The Ising ferromagnet in a field on the trilayer square lattice, from its Lee–Yang zeros

The infinite trilayer square lattice has sites A, B and C in each cell (r₁,r₂). The bonds are A–A(1,0), A–A(0,1), A–B, B–B(1,0), B–B(0,1), B–C, C–C(1,0), C–C(0,1) and their translates, where a bare letter means cell 0. Relative to all spins up, each bond of unlike spins has weight u = e^(−2βJ) = 2/3, and each down spin z = e^(−2βh) = 1/2. Bound p = lim (ln Z)/N per site.

Bounds are rounded outwards (lower ones down, upper ones up), and the table's gaps come from the printed numbers.

By Lee and Yang all zeros lie at z = e^(iθ), so p is the mean of g(x) = ½ ln(1/4 + (1/2)x) over x = 2 − 2cos θ in [0, 4], and g's derivatives alternate in sign. The cluster expansion p = Σ bₖzᵏ gives cₖ = ⟨cos kθ⟩ = −k bₖ, and then ⟨x⟩ = 2 − 2c₁, ⟨x²⟩ = 6 − 8c₁ + 2c₂, and so on.

A cell has two sites of coordination 5 and one site of coordination 6, eight bonds, no triangles and seven four-rings. Expanding the density of down spins on Weitz's tree of self-avoiding walks gives, per cell of three sites:
3b₁ = 2u⁵ + u⁶, so c₁ = −256/2187
3b₂ = 4u⁸ + 2u⁹ − 3u¹⁰ − 2u¹¹ − (5/2)u¹², so c₂ ≈ −0.07579
3b₃ = 12u¹¹ + 9u¹² − 24u¹³ − 14u¹⁴ + (8/3)u¹⁵ − 5u¹⁶ + 10u¹⁷ + (31/3)u¹⁸, so c₃ ≈ −0.05244
3b₄ = 2u¹² + 40u¹⁴ + 44u¹⁵ − 137u¹⁶ − 122u¹⁷ + 115u¹⁸ + 54u¹⁹ − (43/2)u²⁰ + 86u²¹ + 53u²² − 62u²³ − (209/4)u²⁴, so c₄ ≈ −0.04256
3b₅ = 16u¹⁵ + 8u¹⁶ + 118u¹⁷ + 212u¹⁸ − 676u¹⁹ − 926u²⁰ + 1006u²¹ + 1118u²² − 600u²³ − 175u²⁴ + (2992/5)u²⁵ − 125u²⁶ − 880u²⁷ − 407u²⁸ + 418u²⁹ + (1476/5)u³⁰, so c₅ ≈ −0.03453
3b₆ = 4u¹⁶ + 90u¹⁸ + 100u¹⁹ + 268u²⁰ + 822u²¹ − 2992u²² − 5954u²³ + (38129/6)u²⁴ + 11826u²⁵ − 5512u²⁶ − (26218/3)u²⁷ + 4187u²⁸ + 3102u²⁹ − 5146u³⁰ − 6098u³¹ + (3137/2)u³² + (23680/3)u³³ + 2967u³⁴ − 2952u³⁵ − (10739/6)u³⁶, so c₆ ≈ −0.02989
The next cₖ are about −0.0261, −0.0236.

For k = 0, 1, …, the moments mₖ = ⟨xᵏ⟩ begin 1, 4886/2187, then about 6.78486, 22.7071, 79.6200, 286.912. The means of (4 − x)xᵏ begin 3862/2187, then about 2.15158, 4.43238, 11.2083, 31.5683. These means, and the rules and series below, use the unrounded cₖ.

A Gauss, Radau or Lobatto rule replaces the spectrum by a few weighted nodes with the same moments up to order K, fixing none, one or both ends of x's range as nodes. The others are the roots of a polynomial that is orthogonal under the weight which vanishes at those ends. The rule integrates a Hermite interpolant of g, whose remainder has one sign, so rules with a node at 0 give lower bounds and the others upper bounds.
K = 1: Lobatto gives 0.4415 g(0) + 0.5585 g(4) ≈ −0.306 + 0.226, so p ≥ −0.080.
   Gauss gives g(2.234), so p ≤ 0.157.
K = 2: Radau gives 0.26436 g(0) + 0.7356 g(3.037) ≈ −0.1832 + 0.2097, so p ≥ 0.026.
   Radau gives 0.6348 g(1.218) + 0.3652 g(4) ≈ −0.048 + 0.148, so p ≤ 0.100.
K = 3: Lobatto gives 0.18037 g(0) + 0.53838 g(2.060) + 0.28125 g(4) ≈ −0.125 + 0.066 + 0.114, so p ≥ 0.055.
   Gauss, from the roots of x² − 4.2088x + 2.6180, gives 0.4518 g(0.7589) + 0.5482 g(3.450) ≈ −0.105 + 0.187, so p ≤ 0.082.
K = 4: Radau, from the roots of x² − 5.072x + 5.239, gives 0.1322 g(0) + 0.4185 g(1.444) + 0.4493 g(3.628) ≈ −0.092 − 0.006 + 0.163, so p ≥ 0.065.
   Radau, from the roots of x² − 3.2072x + 1.3977, gives 0.34394 g(0.52016) + 0.4334 g(2.687) + 0.2227 g(4) ≈ −0.1158 + 0.1010 + 0.0903, so p ≤ 0.076.

Gaps are relative to the last row's midpoint, p ≈ 0.0712.
K | p ≥ | p ≤ | gap/p
5 | 0.0687 | 0.0730 | 6.0%
6 | 0.0701 | 0.0720 | 2.7%
7 | 0.07075 | 0.07152 | 1.1%
8 | 0.07100 | 0.07134 | 0.48%
These rules and 8 exact moments took 2 s. Up to K = 1 the lower rules don't beat the trivial p ≥ 0. The cluster expansion begins with about 0.05853 + 0.009474 + 0.002185 + 0.0006650 ≈ 0.07085. Over a range of z, until the bounds grow wide, K = 8 gives:
z | p ≥ | p ≤
1/10 | 0.012103 | 0.012104
1/4 | 0.031954 | 0.031956
1/2 | 0.07100 | 0.07134
3/4 | 0.116 | 0.128

The magnetization is M = ⟨(3/4)/(1/4 + (1/2)x)⟩. That function's derivatives have the opposite signs, so the K = 8 rules swap sides and give 0.8203 ≤ M ≤ 0.8263. Using only |cₖ| ≤ 1 beyond order 8 would leave a gap of 0.00079 in p, 2.3 times the one in the row K = 8.